Density-matrix conditions for a 10-site piece of the triangular lattice in the Hubbard model

The sites, with one orbital each, lie on a triangular grid:

 1   2           3
   4   5   6   7   8
         9      10

The 14 nearest-neighbour bonds are 1–2, 4–5–6–7–8, 1–4, 2–4, 2–5, 3–7, 3–8, 5–9, 6–9, 7–10 and 8–10. The Hamiltonian is H = −t Σ hᵢⱼ + U Σ nᵢ↑nᵢ↓, where hᵢⱼ = Σσ (c†ᵢσ cⱼσ + h.c.) hops along a bond. Here t = −1 and U = 4, so energies are in units of |t|.

We bound E₀, the lowest energy of this finite lattice model with 10 electrons and any spin, by minimizing ⟨H⟩ under conditions that every two-electron density matrix obeys. The dual solutions are verified in interval arithmetic.

Bounds are rounded outwards (lower ones down, upper ones up). Gaps, gains and their percentages come from the printed numbers.

The one-electron levels are −2, −1.708, −1.346, −1, −0.646, −0.351, 0, 1.499, 2.592 and 2.961, so 10 free electrons close a shell below a gap of 0.295. The best determinant found, which breaks spin symmetry with |n↑ − n↓| up to 0.81, gives E₀ ≤ −5.113 and a Lanczos vector of spin 0 over 63,504 determinants gives E₀ ≤ −6.022, a correlation energy of 0.909.

Averaged over spin rotations and the four permutations of the sites that preserve H, the one- and two-electron density matrices have 1331 distinct entries, which fix ⟨H⟩ and are tied by ⟨Σnᵢ⟩ = 10 and ⟨c†c(Σnᵢ − 10)⟩ = 0. Condition D asks for ⟨A†A⟩ ≥ 0 for every combination A of products cc, which gives blocks of 55 singlet and 45 triplet pairs. Alone, it lets all 45 electron pairs take the ground state of two electrons with the one-body terms divided by 9. That energy is at least −0.4068 for a singlet and −0.4120 for a triplet, so E₀ ≥ 45×(−0.4120) = −18.5400. This puts 5.00 electrons in one orbital.

Q does the same for c†c†, and G for c†c less a constant, with 100 charge and 100 spin operators. T1 and T2 ask for ⟨A†A + AA†⟩ ≥ 0 with A made of ccc or of c†cc, in which three-electron terms cancel; T2 has 1000 spin-½ and 450 spin-3/2 operators. Symmetry splits the blocks further.

conditions | largest block | seconds | E₀ ≥ | gap/correlation energy
DQ | 38 | 1.1 | −8.672 | 292%
DG | 66 | 2.8 | −6.966 | 104%
DQG | 66 | 2.9 | −6.759 | 81%
DQG + T1 | 184 | 8.9 | −6.408 | 42%
DQG + T2 terms within a bond | 66 | 2.9 | −6.750 | 80%
DQG + T2 terms on any two sites | 182 | 5.0 | −6.578 | 61%
DQG + T1 + T2 | 560 | 140 | −6.210 | 21%

The optima found violate the missing conditions by these lowest eigenvalues, for A with a unit vector of coefficients over distinct products of spin orbitals.

optimum | Q (singlet, triplet) | G (charge, spin) | T1 (spin ½, 3/2) | T2 (spin ½, 3/2)
D | −4.0, −1.5 | −20, −5.0 | −4.0, −1.5 | −20, −5.0
DQ | imposed | −0.44, −0.49 | −0.14, −0.074 | −0.58, −0.56
DG | −0.16, −0.013 | imposed | −0.18, −0.039 | −0.19, −0.071
DQG | imposed | imposed | −0.067, −0.047 | −0.094, −0.061
DQG + T1 | imposed | imposed | imposed | −0.031, −0.039

A most violated T2 operator at the DQG optimum has 0.2%, 58.9% and 40.9% of its weight on one, two and three sites. Of the 0.549 that T1 and T2 gain together, T1 alone brings 64% and T2 within bonds 2%. Taking one block out of DQG lowers its unrounded bound by 0.373 for G's spin block, 0.202 for Q's singlets, 0.186 for D's singlets, 0.064 for G's charge block and 0.005 for D's triplets, and by under 0.001 for Q's triplets. Some of the uncertified optimal moments compare with the symmetry-averaged trial state's as follows.

moment | DQ | DQG | all five | trial state
⟨n₁⟩ | 0.990 | 0.985 | 1.007 | 1.036
⟨n₂⟩ | 1.029 | 1.016 | 0.974 | 0.932
⟨n₃⟩ | 0.968 | 0.992 | 1.025 | 1.044
⟨n₅⟩ | 1.020 | 1.024 | 1.025 | 1.012
⟨n₆⟩ | 0.980 | 0.980 | 0.971 | 0.991
⟨n₁↑n₁↓⟩ | 0.040 | 0.055 | 0.078 | 0.095
⟨n₂↑n₂↓⟩ | 0.067 | 0.098 | 0.079 | 0.050
⟨n₃↑n₃↓⟩ | 0.034 | 0.070 | 0.090 | 0.099
⟨n₅↑n₅↓⟩ | 0.077 | 0.118 | 0.134 | 0.125
⟨n₆↑n₆↓⟩ | 0.050 | 0.094 | 0.105 | 0.121
⟨h₁₂⟩ | −0.790 | −0.719 | −0.758 | −0.809
⟨h₂₄⟩ | −0.764 | −0.664 | −0.414 | −0.136
⟨h₂₅⟩ | −0.675 | −0.703 | −0.731 | −0.786
⟨h₃₇⟩ | −0.623 | −0.659 | −0.650 | −0.687
⟨h₃₈⟩ | −0.952 | −0.841 | −0.876 | −0.878
⟨S₁·S₂⟩ | −0.453 | −0.230 | −0.277 | −0.396
⟨S₂·S₄⟩ | −0.405 | −0.112 | 0.022 | 0.170
⟨S₂·S₅⟩ | −0.271 | −0.169 | −0.222 | −0.318
⟨S₃·S₇⟩ | −0.243 | −0.167 | −0.203 | −0.261
natural occupation 4 | 1.411 | 1.348 | 1.264 | 1.204
natural occupation 5 | 1.369 | 1.177 | 1.181 | 1.000
natural occupation 6 | 0.696 | 0.836 | 0.952 | 1.000
natural occupation 7 | 0.572 | 0.809 | 0.749 | 0.831

As the electron number N varies, the first three rungs give these lower bounds.

N | best determinant | trial spin | E₀ ≤ | DQ | DG | DQG | last gap/correlation energy
6 | −7.520 | 0 | −8.026 | −8.991 | −8.289 | −8.238 | 42%
7 | −7.662 | 1/2 | −8.427 | −9.761 | −8.792 | −8.714 | 38%
8 | −7.178 | 0 | −8.107 | −10.007 | −8.775 | −8.662 | 60%
9 | −6.319 | 1/2 | −7.146 | −9.665 | −8.182 | −8.011 | 105%
10 | −5.113 | 0 | −6.022 | −8.672 | −6.966 | −6.759 | 81%
11 | −2.945 | 1/2 | −4.100 | −6.725 | −5.138 | −4.863 | 66%
12 | −0.565 | 0 | −1.755 | −4.045 | −2.819 | −2.363 | 51%